Hooke's atom, between two solvable couplings

Two electrons in ℝ³ have H = ½(p₁² + p₂² + r₁² + r₂²) + V in oscillator units, with V = 15/r at distance r. In atomic units that is ω = 1/225. E is the lowest level with relative angular momentum 4 (a singlet) and an unexcited centre of mass.

Bounds are rounded outwards (lower ones down, upper ones up), and λ's fraction of the way between the solvable couplings is rounded down. Relative errors come from the printed numbers.

Write the state as f(r) times the free r⁴ exp(−r²/4). On f, H = 7 + K + V, and means ⟨…⟩ have the weight r¹⁰ exp(−r²/2). Here Krᵏ = k rᵏ − k(k + 9) rᵏ⁻². With V = λ/r and ε = E − 7, f = Σcₖrᵏ needs k(k + 9)cₖ = λcₖ₋₁ + (k − 2 − ε)cₖ₋₂, with c₀ = 1.

To end at degree 4 the series needs ε = 4, and then c₁ = (1/10)λ, c₂ = −2/11 + (1/220)λ², c₃ = −(53/3960)λ + (1/7920)λ³, c₄ = 1/143 − (89/205920)λ² + (1/411840)λ⁴ and c₅ = (1049/3603600)λ − (23/2882880)λ³ + (1/28828800)λ⁵. The largest zero of c₅, λ² = 115 + √4833, λ ≈ 13.5838, gives the nodeless ground state f ≈ 1 + 1.358r + 0.6569r² + 0.1347r³ + 0.009914r⁴.

To end at degree 5 the series needs ε = 5, and then c₁ = (1/10)λ, c₂ = −5/22 + (1/220)λ², c₃ = −(23/1320)λ + (1/7920)λ³, c₄ = 15/1144 − (41/68640)λ² + (1/411840)λ⁴, c₅ = (823/1201200)λ − (1/82368)λ³ + (1/28828800)λ⁵ and c₆ = −1/6864 + (79/5544000)λ² − (1/6177600)λ⁴ + (1/2594592000)λ⁶. The largest zero of c₆, λ ≈ 17.3652, gives likewise f ≈ 1 + 1.737r + 1.143r² + 0.3586r³ + 0.05379r⁴ + 0.003097r⁵.

ε(λ) is concave, being a minimum of linear functions, and λ = 15 lies at least 0.37451 of the way from 13.5838 to 17.3652, so ε ≥ 4 + 0.37451 ≥ 4.3745. The two exact states, used as trial states, give the tangents 4 + 1.4162 × 0.26987 ≤ 4.3822 and 5 − 2.3652 × 0.25927 ≤ 4.3868, whose slopes are their means of 1/r. The chord can be rescaled. Give the first problem 0.63 of the relative kinetic energy and 0.609 of the trap, and the second the rest. They use 13.5838(0.63³ × 0.609)^¼ + 17.3652(0.37³ × 0.391)^¼ ≈ 15.0000 of λ, so ε ≥ (19/2)√(0.63 × 0.609) + (21/2)√(0.37 × 0.391) − 11/2 ≥ 4.3781.

At λ = 15 itself, take ε = 4.37, the best from a scan, and stop at degree 5, working with exact coefficients and rounding only for display:
f ≈ 1 + 1.5r + 0.82409r² + 0.20295r³ + 0.020985r⁴ + 0.00052469r⁵
(K + V − 4.37)f ≈ 0.0001058r⁴ + 0.0003306r⁵.
Both are positive, so Barta gives ε ≥ 4.37.
With 4.433 and degree 4:
f ≈ 1 + 1.5r + 0.82123r² + 0.19914r³ + 0.019019r⁴
(K + V − 4.433)f ≈ −7.409×10⁻⁵r³ − 0.008235r⁴.
Their signs differ everywhere, so the mean energy is lower and ε ≤ 4.433.

⟨Krᵏ⟩ = 0 and ⟨r⟩ = μ = (256/63)√(2/π) ≈ 3.242198 give ⟨r²⟩ = 11, ⟨r³⟩ = 12μ, ⟨r⁴⟩ = 143, ⟨r⁵⟩ = 168μ, ⟨r⁶⟩ = 2145, ⟨r⁷⟩ = 2688μ and ⟨r⁸⟩ = 36465, and so on. So Barta's unrounded f has ⟨f²⟩ ≈ 848.00, mean 4.37 + 0.00924277 and variance 1.727×10⁻⁵. The series ends at degree 6 with one change of sign at λ ≈ 14.06, where the second level is therefore at least 6, and it rises with λ, so Temple subtracts 1.727×10⁻⁵/(6 − 4.37924277).

Against the estimate ε ≈ 4.37923353 from 14 powers:
method | ε | relative error
chord | ≥ 4.3745 | 0.11%
rescaled chord | ≥ 4.3781 | 0.026%
series of degree 5 | ≥ 4.37 | 0.21%
Temple | ≥ 4.3792321 | 3.3×10⁻⁵%
better tangent | ≤ 4.3822 | 0.068%
series of degree 4 | ≤ 4.433 | 1.2%
mean of Barta's f | ≤ 4.3792428 | 0.00021%
Hence 11.3792321 ≤ E ≤ 11.3792428.